Weighted Anderson clusters for a spin-(½, ½, ½, ½, 3/2) Heisenberg strip with five sites, two triangles and two hexagons per cell

Each cell n ∈ ℤ has spins aₙ, bₙ, cₙ, dₙ and fₙ of lengths ½, ½, ½, ½ and 3/2 (ħ = 1), and

H = Σₙ [aₙ·bₙ + aₙ·cₙ + aₙ·dₙ + bₙ·cₙ + bₙ·dₙ + cₙ·fₙ + dₙ·aₙ₊₁ + fₙ·bₙ₊₁].

Bound the ground-state energy per cell, e, by sharing each coupling among its copies in a finite cluster, equally and then optimally.

Gaps come from the printed, rounded bounds.

If the translates of K add up to H, then e is at least K's lowest level. All bounds are verified and rounded outwards. On the consecutive sites a₁, b₁, c₁, d₁, f₁, a₂, b₂ (written a₁…b₂), equal shares give

K = (1/2) (a₁·b₁ + a₂·b₂) + a₁·c₁ + a₁·d₁ + b₁·c₁ + b₁·d₁ + c₁·f₁ + d₁·a₂ + f₁·b₂.

The sectors of K begin at −3.647 for total spin ½ (14 multiplets), −4.1212 for 3/2 (20), −2.394 for 5/2 (15), −0.212 for 7/2 (6) and 3 for 9/2 (1). So e ≥ −4.122.

The lowest multiplet has ⟨a₁·b₁⟩ = 0.25 and ⟨a₂·b₂⟩ = −0.23. To first order, moving part of a positive coupling to a copy with a higher mean raises the level. Optimizing and rounding gives

K = 0.9 a₁·b₁ + 0.1 a₂·b₂ + a₁·c₁ + a₁·d₁ + b₁·c₁ + b₁·d₁ + c₁·f₁ + d₁·a₂ + f₁·b₂.

The sectors of K begin at −3.926 for total spin ½, −3.94801 for 3/2, −2.230 for 5/2, −0.197 for 7/2 and 3 for 9/2. So e ≥ −3.949.

Matrix-product states of bond dimension χ give e ≤ −3.176 (χ = 2), −3.554 (χ = 4), −3.634 (χ = 8), −3.649 (χ = 16), −3.652 (χ = 32) and −3.653 (χ = 48). For 10 of the 23 clusters tried, picked by their results, the table has the lower bound with equal shares, that level's total spin, and the bound with optimized shares. A gap is the distance to −3.653 as a fraction of |e| ≈ 3.653.

cluster | spins | states | equal shares | total spin | gap | optimized | gap | time
f₁…a₃ | 7 | 512 | −3.844 | ½ | 5.2% | −3.844 | 5.2% | 0.02 s
f₁…b₃ | 8 | 1024 | −4.058 | 0 | 11% | −3.817 | 4.5% | 0.07 s
a₁…d₂ | 9 | 1024 | −3.889 | 3/2 | 6.5% | −3.755 | 2.8% | 0.09 s
b₁…f₂ | 9 | 2048 | −4.010 | ½ | 9.8% | −3.870 | 5.9% | 0.09 s
c₁…a₃ | 9 | 2048 | −3.868 | ½ | 5.9% | −3.818 | 4.5% | 0.08 s
d₁…b₃ | 9 | 2048 | −4.030 | ½ | 10% | −3.797 | 3.9% | 0.1 s
f₁…c₃ | 9 | 2048 | −3.946 | ½ | 8.0% | −3.806 | 4.2% | 0.1 s
a₁…f₂ | 10 | 4096 | −3.864 | 0 | 5.8% | −3.744 | 2.5% | 0.2 s
a₁…a₃ | 11 | 8192 | −3.811 | ½ | 4.3% | −3.716 | 1.7% | 0.3 s
a₁…b₃ | 12 | 16384 | −3.871 | 1 | 6.0% | −3.711 | 1.6% | 0.8 s

So −3.711 ≤ e ≤ −3.653. The lower bound comes from the row a₁…b₃, by a separate certificate that is not printed. Optimized, a₁…d₂ already beats the −3.811 of eleven spins with equal shares. The cluster b₁…f₂, which cuts a₁·b₁, a₁·c₁, a₁·d₁, f₀·b₁ on the left and d₂·a₃, f₂·b₃ on the right, leaves an optimized gap of 0.217, which is 2.1 times the 0.102 of a₁…d₂, which cuts d₀·a₁, f₀·b₁ on the left and c₂·f₂, d₂·a₃ on the right.

On a₁…b₃, the rounded shares below, listed from left to right, prove e ≥ −3.712. This cluster's −3.711 in the table above uses the shares before rounding. At the optimum, some state of the lowest level gives all copies of a term one mean. The means are uncertified.

term | copies' means at equal shares | new shares | common mean at the optimum | trial state
aₙ·bₙ | 0.25, 0.01, −0.22 | 0.18, 0.86, −0.04 | −0.056 | −0.086
aₙ·cₙ | −0.31, −0.22 | 0.36, 0.64 | −0.146 | −0.129
aₙ·dₙ | −0.44, −0.35 | 0.37, 0.63 | −0.309 | −0.219
bₙ·cₙ | −0.31, −0.18 | 0.3, 0.7 | −0.174 | −0.150
bₙ·dₙ | −0.44, −0.15 | 0.29, 0.71 | −0.126 | −0.128
cₙ·fₙ | −1.02, −1.15 | 0.55, 0.45 | −1.179 | −1.190
dₙ·aₙ₊₁ | −0.26, −0.55 | 0.8, 0.2 | −0.532 | −0.576
fₙ·bₙ₊₁ | −1.18, −1.21 | 0.99, 0.01 | −1.188 | −1.175

With coupling J on fₙ·bₙ₊₁, the cluster a₁…b₂ has these rounded best shares. The upper bounds use χ ≤ 16.

J | equal-share bound | shares of aₙ·bₙ | e ≥ | e ≤
0.25 | −3.265 | 0.9, 0.1 | −3.032 | −2.814
0.5 | −3.532 | 0.9, 0.1 | −3.332 | −3.078
1.5 | −4.733 | 0.9, 0.1 | −4.570 | −4.245
2 | −5.350 | 0.9, 0.1 | −5.193 | −4.851